A particle in a wavy disc with the harmonics 4 and 6

A hard wall follows (ρ cos t, ρ sin t), with ρ = 1 − 0.05 cos 4t + 0.02 cos 6t. Bound the lowest eigenvalue λ of the continuum −∇² inside.

Bounds, including those on the sums u and v, are rounded outwards (lower ones down, upper ones up). Percentages come from the printed bounds.

The area is 1.00145π, so Faber–Krahn gives λ ≥ 5.774. In polar coordinates, these two sums solve −∇²ψ = k²ψ exactly, for k = 2.41 and 2.43:

u = J₀(2.41r) + 0.01 J₂(2.41r) cos 2θ − 0.96 J₄(2.41r) cos 4θ + 7.5 J₆(2.41r) cos 6θ − 64 J₈(2.41r) cos 8θ + 3500 J₁₀(2.41r) cos 10θ − 79000 J₁₂(2.41r) cos 12θ
v = J₀(2.43r) + 0.02 J₂(2.43r) cos 2θ − 0.95 J₄(2.43r) cos 4θ + 7.1 J₆(2.43r) cos 6θ − 60 J₈(2.43r) cos 8θ + 3300 J₁₀(2.43r) cos 10θ − 72000 J₁₂(2.43r) cos 12θ

Along the part of the wall that symmetry doesn't repeat, with each term rounded to three decimals and left out if that gives zero:

t | r | u on the wall | v on the wall
0° | 0.970 | 0.035 + 0.004 − 0.056 + 0.022 − 0.005 + 0.004 − 0.001 = 0.003 | 0.025 + 0.008 − 0.057 + 0.022 − 0.005 + 0.004 − 0.001 = −0.004
7.5° | 0.971 | 0.034 + 0.004 − 0.049 + 0.015 − 0.002 + 0.001 = 0.003 | 0.024 + 0.008 − 0.050 + 0.015 − 0.002 + 0.001 = −0.004
15° | 0.975 | 0.029 + 0.004 − 0.029 + 0.002 − 0.004 + 0.001 = 0.003 | 0.019 + 0.007 − 0.029 + 0.002 − 0.004 + 0.001 = −0.004
22.5° | 0.986 | 0.015 + 0.003 − 0.017 + 0.005 − 0.003 = 0.003 | 0.005 + 0.006 − 0.017 + 0.005 − 0.003 = −0.004
30° | 1.005 | −0.009 + 0.002 + 0.032 − 0.027 + 0.003 + 0.003 − 0.001 = 0.003 | −0.019 + 0.004 + 0.032 − 0.026 + 0.003 + 0.003 − 0.001 = −0.004
37.5° | 1.029 | −0.039 + 0.001 + 0.060 − 0.021 − 0.004 + 0.007 = 0.004 | −0.049 + 0.002 + 0.061 − 0.021 − 0.004 + 0.007 = −0.004
45° | 1.050 | −0.063 + 0.074 − 0.009 + 0.002 = 0.004 | −0.074 + 0.075 − 0.009 + 0.002 = −0.006
52.5° | 1.057 | −0.072 − 0.001 + 0.065 + 0.025 − 0.005 − 0.009 = 0.003 | −0.082 − 0.002 + 0.066 + 0.025 − 0.005 − 0.009 = −0.007
60° | 1.045 | −0.058 − 0.002 + 0.036 + 0.033 + 0.004 − 0.004 − 0.002 = 0.007 | −0.068 − 0.005 + 0.037 + 0.033 + 0.004 − 0.004 − 0.002 = −0.005
67.5° | 1.014 | −0.020 − 0.003 + 0.020 + 0.007 + 0.004 = 0.008 | −0.031 − 0.006 + 0.020 + 0.007 + 0.005 = −0.005
75° | 0.975 | 0.029 − 0.004 − 0.029 + 0.002 + 0.004 + 0.001 = 0.003 | 0.019 − 0.007 − 0.029 + 0.002 + 0.004 + 0.001 = −0.010
82.5° | 0.943 | 0.071 − 0.004 − 0.044 − 0.013 − 0.002 − 0.001 = 0.007 | 0.061 − 0.008 − 0.045 − 0.013 − 0.002 − 0.001 = −0.008
90° | 0.930 | 0.088 − 0.004 − 0.049 − 0.017 − 0.003 − 0.003 − 0.001 = 0.011 | 0.077 − 0.008 − 0.050 − 0.017 − 0.003 − 0.003 − 0.001 = −0.005

A fine grid with a bound on the second derivative proves u ≥ 0.0029 and v ≤ −0.0035 on the whole wall. As v(0) = 1, a nodal domain of v lies inside, so λ ≤ 2.43² = 5.9049. If u were negative somewhere inside, that nodal domain would have the level 2.41², and so by Faber–Krahn an area of at least 0.9957π. For r ≤ 0.1, |Jₘ(x)| ≤ (x/2)ᵐ/m! gives u ≥ J₀(0.241) − 0.001 > 0. The remaining area 0.99145π is too small. So u is positive, and by Barta λ ≥ 2.41² = 5.8081. Linear programs for the coefficients, which must leave a margin for the gaps in the grid, give:

highest order | lower | upper | gap/upper | time
0 | 5.17 | 6.69 | 23% | 0.2 s
2 | 5.24 | 6.42 | 18% | 0.3 s
4 | 5.60 | 6.08 | 7.9% | 0.3 s
8 | 5.79 | 5.92 | 2.2% | 0.4 s
14 | 5.843 | 5.863 | 0.34% | 0.7 s
22 | 5.8518 | 5.8549 | 0.053% | 1.1 s
34 | 5.85302 | 5.85373 | 0.012% | 1.6 s

The best lower bound, 5.85302, beats Faber–Krahn by 1.4%.